An interlayer exciton above a metal gate in a magnetic field

The carriers' planes are d = 0.25 apart, and the nearer is 5 from the gate, so v = 1/√(r² + 0.0625) − 1/√(r² + 105.0625). In excitonic units the relative motion in the continuum plane has H = −½∇² + V, with V = −v + 0.005r² for equal masses and zero pseudomomentum in a field B = 0.2. Enclose E, the lowest level with angular momentum m = 1.

Bounds are rounded outwards (lower ones down, upper ones up), and coefficients so as to raise the parabola. Gaps and percentages come from the printed numbers.

On radial functions, with measure r dr, H = −½(d²/dr² + (1/r)d/dr) + 0.5/r² + V. Near 0, v ≈ 160/41, and far out v ≈ 52.5/r³. Since V ≥ −1/r, the Coulomb level with no nodes, n = 3/2, gives E ≥ −1²/(2·1.5²) = −2/9. V is concave in r², so it lies below the parabola −0.3691 + 0.01972r² that touches at r = 3.2. Its frequency is ω = √0.03944, so E ≤ −0.3691 + 2ω ≤ 0.0281.

The positive function ψ = r (r + 6.8)^(3.876) exp(−1.14r) has
  Hψ/ψ = V − 0.6498 + 0.855/r + 5.27364/(r + 6.8) − 5.573688/(r + 6.8)².
Interval arithmetic shows that this exceeds −0.08 everywhere, so by Barta's theorem E does too.
Some values, each from the unrounded v:
r | r·v | V | parabola | Hψ/ψ
0.08 | 0.297 | −3.71 | −0.369 | 6.97
0.3 | 0.739 | −2.46 | −0.367 | 0.370
0.7 | 0.874 | −1.25 | −0.359 | −0.0699
1 | 0.873 | −0.868 | −0.349 | −0.0783
2 | 0.801 | −0.380 | −0.290 | −0.0754
3 | 0.716 | −0.194 | −0.192 | −0.0783
4 | 0.635 | −0.0786 | −0.0536 | −0.0742
7 | 0.435 | 0.183 | 0.597 | 0.00802
10 | 0.301 | 0.470 | 1.60 | 0.200

Temple's E ≥ ⟨H⟩ − variance/(ρ − ⟨H⟩) needs a floor ρ under all but one level of m = 1. Counting nodes in a staircase below V gives ρ = 0.208. The trial φ = r (1 + 1.1r)exp(−1.1r) has Hφ = r (2.42 − 0.6655r)exp(−1.1r) + Vφ, so ⟨H⟩ ≈ 0.3025 − 0.4083 + 0.0362 = −0.0696, the first term being kinetic, with variance 0.00334. Subtracting 0.00334/0.278 gives E ≥ −0.082.

Lehmann's and Ritz's bounds from r (1 + αr)exp(−αr), with a geometric sequence of α chosen afresh in each row. The moments (uncertified) are Ritz's, and the variance is that of the mixture with the highest Temple bound. Gaps are relative to the last ⟨v⟩.
functions | first α | ratio | ⟨r⟩ | ⟨v⟩ | variance | lower | upper | gap/⟨v⟩ | seconds, given the α
1 | 1.1 | – | 2.45 | 0.408 | 0.0033 | −0.082 | −0.069 | 0.034 | 0.01
2 | 1 | 3 | 2.66 | 0.379 | 1.4e-4 | −0.07256 | −0.07206 | 0.0013 | 0.01
3 | 1.2 | 1.2 | 2.62 | 0.383 | 1.1e-4 | −0.07255 | −0.07218 | 9.7e-4 | 0.02
5 | 0.6 | 1.5 | 2.63 | 0.381 | 2.1e-4 | −0.07231 | −0.07217 | 3.7e-4 | 0.02
8 | 0.7 | 1.2 | 2.63 | 0.381 | 2.7e-6 | −0.0722564 | −0.0722471 | 2.4e-5 | 0.03
12 | 1 | 1.2 | 2.63 | 0.381 | 6.0e-8 | −0.07224734 | −0.07224720 | 3.7e-7 | 0.04

So −0.07224734 ≤ E ≤ −0.07224720. Half of the variance comes from r < 0.55 with one function, and from r < 8.2 with 12. Relative to ⟨v⟩, the earlier lower bounds fall short of the best upper one by 39% (Coulomb) and 2.0% (Barta).

Varying B:
B | parabola | lower | upper
0.07 | −0.0238 | −0.11423 | −0.11421
0.14 | 0.0007 | −0.09497 | −0.09495
0.2 | 0.0281 | −0.07225 | −0.07224
0.28 | 0.0705 | −0.03591 | −0.03589
0.56 | 0.2468 | 0.12313 | 0.12319